The fourth gap of the optical superlattice −cos 2x + cos 8x

An atom on the infinite line has H = −d²/dx² + V with V = −cos 2x + cos 8x, of period π, in recoil units. Bound the gap between bands 4 and 5.

Bounds are rounded outwards (lower ones down, upper ones up). Percentages, and bounds on the gap for this V, come from the printed numbers.

V is even, so by Floquet theory gap n lies between the levels aₙ and bₙ that grow out of cos nx and sin nx. Here they are a₄ and b₄, of period π. Subdividing the period proves V ≥ v = −1.73, against −2 from the amplitudes alone.

a₄ is the third level among 1, cos 2x, cos 4x, …, where
V × 1 = −cos 2x + cos 8x
V cos 2x = −0.5 − 0.5 cos 4x + 0.5 cos 6x + 0.5 cos 10x
V cos 4x = −0.5 cos 2x + 0.5 cos 4x − 0.5 cos 6x + 0.5 cos 12x
Twice the mean of f(H − E)g, for f and g up to cos 4x, is the matrix

  [−2E, −1, 0]
  [−1, 4 − E, −0.5]
  [0, −0.5, 16.5 − E]

At E = 16.521 its pivots in Gaussian elimination (exact in sign) are −33.0, −12.5 and −0.000985. As three are negative, min–max gives a₄ < 16.521. On the omitted waves H − E ≥ q² + v − E, where q ≥ 6 is the wave number. So the Schur complement is at least the matrix minus Σ uuᵀ/(q² + v − E), with u each wave's column of couplings. For the lower bound take E = 16.502:

omitted | u | denominator
cos 6x | (0, 0.5, −0.5) | 36 − 1.73 − 16.502 = 17.768
cos 8x | (1, 0, 0) | 64 − 1.73 − 16.502 = 45.768
cos 10x | (0, 0.5, 0) | 100 − 1.73 − 16.502 = 81.768
cos 12x | (0, 0, 0.5) | 144 − 1.73 − 16.502 = 125.768

The entries that change are
(1, 1): −33.004 − 1/45.768 ≈ −33.025849
(2, 2): −12.502 − 0.25/17.768 − 0.25/81.768 ≈ −12.519128
(2, 3): −0.5 + 0.25/17.768 ≈ −0.485930
(3, 3): −0.002 − 0.25/17.768 − 0.25/125.768 ≈ −0.018058

The pivots become −33.0, −12.5 and 0.000849. As only two are negative, a₄ ≥ 16.502.

b₄ is the second level among sin 2x, sin 4x, sin 6x, …, where
V sin 2x = −0.5 sin 4x − 0.5 sin 6x + 0.5 sin 10x
V sin 4x = −0.5 sin 2x − 0.5 sin 4x − 0.5 sin 6x + 0.5 sin 12x
V sin 6x = −0.5 sin 2x − 0.5 sin 4x − 0.5 sin 8x + 0.5 sin 14x
Up to sin 6x the matrix is

  [4 − E, −0.5, −0.5]
  [−0.5, 15.5 − E, −0.5]
  [−0.5, −0.5, 36 − E]

At E = 15.511 its pivots are −11.5, 0.0107 and −0.831. As two are negative, b₄ < 15.511. For the lower bound take E = 15.508:

omitted | u | denominator
sin 8x | (0, 0, −0.5) | 64 − 1.73 − 15.508 = 46.762
sin 10x | (0.5, 0, 0) | 100 − 1.73 − 15.508 = 82.762
sin 12x | (0, 0.5, 0) | 144 − 1.73 − 15.508 = 126.762
sin 14x | (0, 0, 0.5) | 196 − 1.73 − 15.508 = 178.762

The entries that change are
(1, 1): −11.508 − 0.25/82.762 ≈ −11.511021
(2, 2): −0.008 − 0.25/126.762 ≈ −0.009972
(3, 3): 20.492 − 0.25/46.762 − 0.25/178.762 ≈ 20.485255

The pivots become −11.5, 0.0117 and 1.03. As only one is negative, b₄ ≥ 15.508.

So 0.991 ≤ a₄ − b₄ ≤ 1.013. With other numbers of waves in each sector:

waves | b₄ | a₄ | uncertainty/gap | time
3 | [15.5085, 15.5106] | [16.502, 16.521] | 2.1% | 2 ms
4 | [15.5085, 15.5106] | [16.5041, 16.5062] | 0.42% | 2 ms
5 | [15.5085, 15.5106] | [16.5041, 16.5062] | 0.42% | 2 ms
6 | [15.5086170, 15.5086182] | [16.5041, 16.5062] | 0.21% | 2 ms
7 | [15.50861707, 15.50861709] | [16.5042151, 16.5042165] | 0.00014% | 2 ms

The gap therefore lies in [0.99559801, 0.99559943].

Perturbatively, a₄ − b₄ is about twice the amplitude for scattering from wave number −4 to 4. Keeping only forward steps:
−4 → −2 → 0 → 2 → 4: (−0.5)×(−0.5)×(−0.5)×(−0.5)/(12×16×12) ≈ 2.71×10⁻⁵
−4 → 4: 0.5
Twice their sum is about 1.00, which is 1.00 times the true value.

Changing one amplitude:

amplitude of cos 8x | a₄ − b₄
−1 | [−0.996, −0.995]
0 | [0.000054, 0.000055]
0.5 | [0.497, 0.498]
1 | [0.995, 0.996]
2 | [1.99, 2.00]
3 | [2.98, 2.99]

The change of sign proves that gap 4 closes for some amplitude between −1 and 0.